The hyperfine ground state of a trapped electron with 90 nuclei

A spin 1/2, S₁, has H = Σ A S₁·I (model values, MHz) with 6 × ³⁹K (I = 3/2, A = 15), 12 × ²³Na (I = 3/2, A = 12), 24 × ²³Na (I = 3/2, A = 8), 24 × ³⁵Cl (I = 3/2, A = 6) and 24 × ¹⁹F (I = 1/2, A = 4). Bound the lowest energy E₀.

Bounds are rounded outwards (lower ones down, upper ones up), term by term in the sums for δ. Errors come from the printed bounds.

E₀ is at least the sum of the minima of H's parts, and for spins a ≤ b a dot product lies between −a(b+1) and ab. Nucleus by nucleus, E₀ ≥ −6×15×(1/2)×(3/2 + 1) − 12×12×(1/2)×(3/2 + 1) − 24×8×(1/2)×(3/2 + 1) − 24×6×(1/2)×(3/2 + 1) − 24×4×(1/2)×(1/2 + 1) = −784.5.

Call the groups' total spins S₂ to S₆. A star of bonds has no sign problem, so by Perron–Frobenius the ground state has each at its largest size, K = 6×3/2 = 9 for S₂, 12×3/2 = 18 for S₃, 24×3/2 = 36 for S₄, 24×3/2 = 36 for S₅ and 24×1/2 = 12 for S₆. Lieb–Mattis gives its total spin, S = |9 + 18 + 36 + 36 + 12 − 1/2| = 221/2. The collinear state gives E₀ ≤ −(1/2)×(15×9 + 12×18 + 8×36 + 6×36 + 4×12) = −451.5, and group by group E₀ ≥ −15×(1/2)×(9 + 1) − 12×(1/2)×(18 + 1) − 8×(1/2)×(36 + 1) − 6×(1/2)×(36 + 1) − 4×(1/2)×(12 + 1) = −474.

Slice the couplings into nested layers, each with one coupling to a sum of spins S(…):
  3 S₁·S₂ ≥ −3×(1/2)×(9 + 1) = −15
  4 S₁·S(2,3) ≥ −4×(1/2)×(27 + 1) = −56
  2 S₁·S(2,3,4) ≥ −2×(1/2)×(63 + 1) = −64
  2 S₁·S(2,3,4,5) ≥ −2×(1/2)×(99 + 1) = −100
  4 S₁·S(2…6) ≥ −4×(1/2)×(111 + 1) = −224
So E₀ ≥ −459.

For spin 1/2 and A > 0 the ground state has every group up and the central spin down, mixed with single flip-flops. Its energy is −ΣAK/2 − δ, where the secular equation reads δ = Σ A²K/(2ΣAK + 2δ − A). Here 2ΣAK = 1806 and A²K = 15²×9 = 2025, 12²×18 = 2592, 8²×36 = 2304, 6²×36 = 1296, 4²×12 = 192. The right side falls with δ, so upper and lower bounds alternate, starting from half the largest A:
  δ ≤ 7.5 gives δ ≥ 2025/1806 + 2592/1809 + 2304/1813 + 1296/1815 + 192/1817 ≥ 1.121 + 1.432 + 1.27 + 0.714 + 0.105 = 4.642
  δ ≥ 4.642 gives δ ≤ 2025/1800.284 + 2592/1803.284 + 2304/1807.284 + 1296/1809.284 + 192/1811.284 ≤ 1.125 + 1.438 + 1.275 + 0.717 + 0.107 = 4.662
So E₀ ≥ −(1806/4 + 4.662) = −456.162, and E₀ ≤ −456.142.

From above, couple spins of sizes a and b to c (a ⊗ b → c), step by step. In a coupled state Sᵢ acts as gᵢS(X) (projection theorem), with g = 1 at first. Joining X to Y adds the energy G times the product S(X)·S(Y), where G = Σ A gᵢgⱼ over the bonds between them:
  Align S(2,3,4,5) to 99: g = 1/11 for spin 9, 2/11 for spin 18 and 4/11 for spin 36.
  S₁ with S(2,3,4,5), 1/2 ⊗ 99 → 197/2: product (9800.75 − 0.75 − 9900)/2 = −50, G = 15×(1/11) + 12×(2/11) + 8×(4/11) + 6×(4/11) = 95/11, energy −4750/11; g scales by (0.75 − 50)/9800.75 = −1/199 and 200/199.
  S(1…5) with S₆, 197/2 ⊗ 12 → 221/2: product (12320.75 − 9800.75 − 156)/2 = 1182, G = 4×(−1/199) = −4/199, energy −4728/199.
So E₀ ≤ −4750/11 − 4728/199 < −455.57, with S = 221/2.

Diagonalizing 6 states certifies −456.1593 ≤ E₀ ≤ −456.1592 MHz. Measured from the upper end, and relative to the 4.6592 that it gains below the collinear state, the errors are 7047% for nuclei, 383% for groups, 61% for layers, 0.060% for δ's lower bound on E₀ and 13% for the coupled state. At total Sᶻ = 221/2, ⟨Sᶻ⟩ ≈ −0.495 for S₁, 8.999 for S₂, 17.998 for S₃, 35.999 for S₄, 35.999 for S₅ and 12.000 for S₆.